The magnetization curve of the spin-(½, 1, ½) Heisenberg three-leg ladder

Each cell n ∈ ℤ has spins aₙ, bₙ and cₙ of lengths ½, 1 and ½ (ħ = 1), and

H = H₀ − h Sᶻ_total, with H₀ = Σₙ [aₙ·aₙ₊₁ + bₙ·bₙ₊₁ + cₙ·cₙ₊₁ + aₙ·bₙ + bₙ·cₙ].

Bound M, the ground state's Sᶻ per cell, for h ≥ 0.

Bounds on energies, M and h are rounded outwards (lower ones down, upper ones up). Widths come from the printed bounds.

Let e(h) be the ground-state energy per cell. At h = 3.5, the translates of

K = a₁·a₂ + b₁·b₂ + c₁·c₂ + 0.5 a₁·b₁ + 0.5 a₂·b₂ + 0.5 b₁·c₁ + 0.5 b₂·c₂ − 1.75 aᶻ₁ − 1.75 aᶻ₂ − 1.75 bᶻ₁ − 1.75 bᶻ₂ − 1.75 cᶻ₁ − 1.75 cᶻ₂

add up to H. The lowest sectors of K begin at −5.073 for total Sᶻ = 1 (30 states), −5.570 for 2 (17), −5.457 for 3 (6) and −4.5 for 4 (1). So e(3.5) ≥ −5.570.

Below, L ≤ e comes in the same way from clusters of up to ten spins, with optimized weights. These are separate certificates, which are not printed, and L(3.5) = −5.386 improves on the bound from K. A matrix-product state with ⟨H₀⟩ ≤ ε and magnetization m (both rounded safely) gives e ≤ U = ε − hm, rounded up. Reversing all spins shows that M ≥ 0 for h > 0. A ground state at h is a trial state at h′, so (h′ − h)M ≤ U(h) − L(h′), and the best h′ on each side gives the last column. A cluster certificate proves M = 2 for h > 5.415.

h | ε | m | U | L | proved M
0 | −3.224 | 0 | −3.224 | −3.404 | within ±0.30
0.5 | −3.1898 | 0.1181 | −3.2488 | −3.433 | 0 to 0.46
1 | −3.0611 | 0.2885 | −3.3496 | −3.521 | 0 to 0.63
1.5 | −2.8285 | 0.4741 | −3.5396 | −3.706 | 0.10 to 0.80
2 | −2.4871 | 0.6691 | −3.8253 | −3.972 | 0.30 to 1.00
2.5 | −2.0353 | 0.8698 | −4.2098 | −4.339 | 0.50 to 1.18
3 | −1.4849 | 1.07 | −4.6949 | −4.822 | 0.72 to 1.37
3.5 | −0.8633 | 1.2614 | −5.2782 | −5.386 | 0.93 to 1.53
4 | −0.1893 | 1.4413 | −5.9545 | −6.056 | 1.13 to 1.69
4.5 | 0.5236 | 1.6092 | −6.7178 | −6.799 | 1.33 to 1.79
5 | 1.2764 | 1.7676 | −7.5616 | −7.635 | 1.52 to 1.88
5.5 | 2.5 | 2 | −8.5 | −8.5 | 2

The trial magnetization rises at every step of this grid until it saturates.

At h = 2.5, the rows 1.5 and 3.5 give (−3.706 + 4.2098)/1 ≤ M ≤ (−4.2098 + 5.386)/1. That interval depends on the cluster (a run of sites in the order a₁, b₁, c₁, a₂, …) as follows.

best of up to three clusters of each length, by the sum of both L | L(1.5) | L(3.5) | M(2.5) | width, as a part of saturation | time
a₁…c₂ | −4.073 | −5.57 | 0.13 to 1.37 | 62% | 0.08 s
b₁…b₃ | −3.895 | −5.436 | 0.31 to 1.23 | 46% | 0.3 s
a₁…b₃ | −3.791 | −5.414 | 0.41 to 1.21 | 40% | 0.6 s
a₁…c₃ | −3.713 | −5.393 | 0.49 to 1.19 | 35% | 2 s
first table (up to 10 spins) | −3.706 | −5.386 | 0.50 to 1.18 | 34% | 4 s

The rounded table can't prove an exactly flat plateau, but it limits how wide one can be. A state of magnetization M has ⟨H₀⟩ ≥ L + hM for every row of the first table. To be a ground state it must lie at or below every trial energy, which is possible only between the fields listed here for chosen values of M.

M | ⟨H₀⟩ ≥ | lowest h | highest h
0 | −3.404 | 0 | (−3.0611 + 3.404)/0.2885 ≤ 1.19
1 | −1.822 | (−1.822 + 2.4871)/(1 − 0.6691) ≥ 2.00 | (−0.8633 + 1.822)/(1.2614 − 1) ≤ 3.67